Eight spin-½ electrons on Haldane's sphere at 2l = 17 with Coulomb repulsion, total spin 0

N = 8 spin-½ electrons share the 18 orbitals of one Landau level on a sphere, a finite shell with l = 17/2. That is the value 2l = (5/2) N − 3 of Halperin's singlet ν = 2/5 state. With n_m the number of pairs of angular momentum 2l − m (spin triplets for odd m, singlets otherwise), and Haldane's pseudopotentials V_m as coefficients,
H = 0.9344 n₀ + 0.474 n₁ + 0.3608 n₂ + 0.3053 n₃ + 0.2714 n₄ + 0.2482 n₅ + 0.2314 n₆ + 0.2186 n₇ + 0.2087 n₈ + 0.2008 n₉ + 0.1945 n₁₀ + 0.1895 n₁₁ + 0.1855 n₁₂ + 0.1823 n₁₃ + 0.1799 n₁₄ + 0.1781 n₁₅ + 0.177 n₁₆ + 0.1764 n₁₇.
These are the rounded values for 1/r (in units of e²/εℓ) in the n = 0 Landau level, with r the chord in magnetic lengths ℓ and radius √(17/2). There is no neutralizing background. Bound the lowest energy E with total spin S = 0.

Bounds are rounded outwards (lower ones down, upper ones up), and the certificate's constant down. Gaps come from the printed numbers, and the shares of the excess are rounded to sum to 100%.

The 18 numbers n_m ≥ 0 sum to 28, of which S(S + 1)/2 + 3N(N − 2)/8 = 18 are triplets. Spread evenly over the pair states they give 9.095, the mean energy of all 2,372,112 states with S = S_z = 0. The best S = 0 vector in 274,842 occupation states (43 s) gives E ≤ 7.156. Gaps to the upper bound are given as shares of the 1.939 gained below that mean.

Minimizing ⟨H⟩ over mean n_m, under conditions that every state obeys, bounds E from below. The rank-k density multipole has the square G_k = 8 + 2 Σ R_k(m) n_m ≥ 0, where the 6j symbol in R_k(m) = 18(−1)^m{17/2 17/2 17−m; 17/2 17/2 k} makes it a polynomial in x = (17 − m)(18 − m)/161.5 − 1: R₁ = x, R₂ = (969 x² + 6 x − 323)/640. The spin density gives G′_k = 24 + 2 (Σ_triplet − 3 Σ_singlet) R_k n_m ≥ 0.
With G₁ alone, the minimum 6.619 has n₅ = 288/23, n₆ = 10 and n₇ = 126/23, where R₁ ≈ −0.034, −0.183, −0.319 and G₁ = 0.
With G₁ and G₂ alone, the minimum 6.963 has n₃ ≈ 3.95, n₄ = 10, n₅ ≈ 7.86 and n₁₇ ≈ 6.19, where R₂ ≈ −0.365, −0.479, −0.503, 1.000 and G₁ = G₂ = 0.
With G₁, …, G₃ alone, the minimum 7.048 has n₃ ≈ 9.58, n₄ ≈ 7.65, n₁₀ ≈ 1.87, n₁₁ ≈ 8.42 and n₁₂ ≈ 0.481, where R₃ ≈ −0.402, −0.205, 0.296, 0.110, −0.117 and G₁ = G₂ = G₃ = 0.
With G₁, …, G₈ alone, the minimum 7.049 has n₃ ≈ 9.71, n₄ ≈ 7.39, n₈ ≈ 0.544, n₁₀ ≈ 1.23, n₁₁ ≈ 8.29 and n₁₂ ≈ 0.830, where R₇ ≈ −0.074, −0.330, −0.004, −0.324, −0.079, 0.260 and G₁ = G₂ = G₃ = G₇ = 0.
Each row gives the bound, and the multipole that its minimum violates most (relative to its constant term), both from unrounded n_m.
conditions | E ≥ | gap | worst multipole | time
G_k, k ≤ 1 | 6.619 | 28% | G₂ = −18 | 1 ms
G_k, k ≤ 2 | 6.963 | 10% | G₇ = −13 | 2 ms
G_k, k ≤ 3 | 7.048 | 5.6% | G₉ = −1.1 | 3 ms
G_k, k ≤ 4 | 7.048 | 5.6% | G₉ = −1.1 | 3 ms
G_k, k ≤ 5 | 7.048 | 5.6% | G₉ = −1.1 | 4 ms
G_k, k ≤ 6 | 7.048 | 5.6% | G₉ = −1.1 | 4 ms
G_k, k ≤ 8 | 7.049 | 5.5% | G₉ = −1.2 | 5 ms
G_k, k ≤ 10 | 7.049 | 5.5% | all ≥ 0 | 6 ms
all G_k, G′_k | 7.049 | 5.5% | all ≥ 0 | 50 ms
Onsager's choice, subtracting the potential's own multipole expansion, gives 5.779 (gap 71%).

A rounded certificate for the full linear program subtracts
0.0855 G₁ + 0.0376 G₂ + 0.0105 G₃ + 0.0006 G₇ + 0.0004 G₉ + 0.0001 (triplets − 18)
from H, leaving the constant −1.07500 and pair energies ≥ 0.29005. So E ≥ 28·0.29005 − 1.07500 ≥ 7.046. The best trial state's excess of 0.110 over that sits, by unrounded values, in n₂ (29%), G₃ (27%), G₂ (21%), G₇ (5%) and n₁ (3%), with the other 15% in smaller terms. The unrounded certificate, which isn't printed, proves the stronger 7.049.

For cubic O, O†O + OO† has no three-body part, so it constrains the n_m too. Its positivity for O = a†a†a† (T1: 46 blocks up to 6×6, 0.1 s) leaves the bound as it is. Adding O = a†a†a (T2: 51 blocks up to 18×18, 0.2 s) gives 7.102 (gap 2.8%). In all, 7.102 ≤ E ≤ 7.156, with the lower bound from the run with T2, whose own certificate isn't printed.

The mean n_m for m ≤ 9 at each optimum, and the structure factor from all the unrounded n_m (uncertified):
m | x | spread evenly | linear program | + T1, T2 | best trial
0 | 0.89 | 2.05 | 0 | 0.00 | 0.0005
1 | 0.68 | 3.88 | 0 | 0.00 | 0.06
2 | 0.49 | 1.81 | 0 | 2.02 | 4.47
3 | 0.30 | 3.41 | 9.76 | 8.82 | 4.79
4 | 0.13 | 1.58 | 7.32 | 2.23 | 2.17
5 | −0.03 | 2.94 | 0 | 2.55 | 3.18
6 | −0.18 | 1.35 | 0 | 0.97 | 1.05
7 | −0.32 | 2.47 | 0 | 0.80 | 2.94
8 | −0.44 | 1.11 | 0 | 1.31 | 0.73
9 | −0.55 | 2.00 | 1.31 | 1.90 | 2.63
G_k/8 for k = 1, …, 12, linear program: 0, 0, 0, 0.65, 3.32, 0.96, 0, 0.62, 0, 1.22, 1.44, 0.70.
+ T1, T2: 0.00, 0.04, 0.18, 0.80, 2.24, 1.31, 0.87, 0.63, 0.47, 0.65, 0.67, 0.85.
Best trial: 0.00, 0.08, 0.35, 0.93, 1.43, 1.42, 1.24, 1.06, 0.96, 0.92, 0.89, 0.85.

The same conditions, spin by spin:
S | E ≥ | E ≤
0 | 7.102 | 7.156
1 | 7.101 | 7.190
2 | 7.101 | 7.210
3 | 7.100 | 7.231
4 | 7.137 | 7.257
No spin is excluded for the ground state. A Zeeman term −B S_z forces S = 4 when B > 0.157.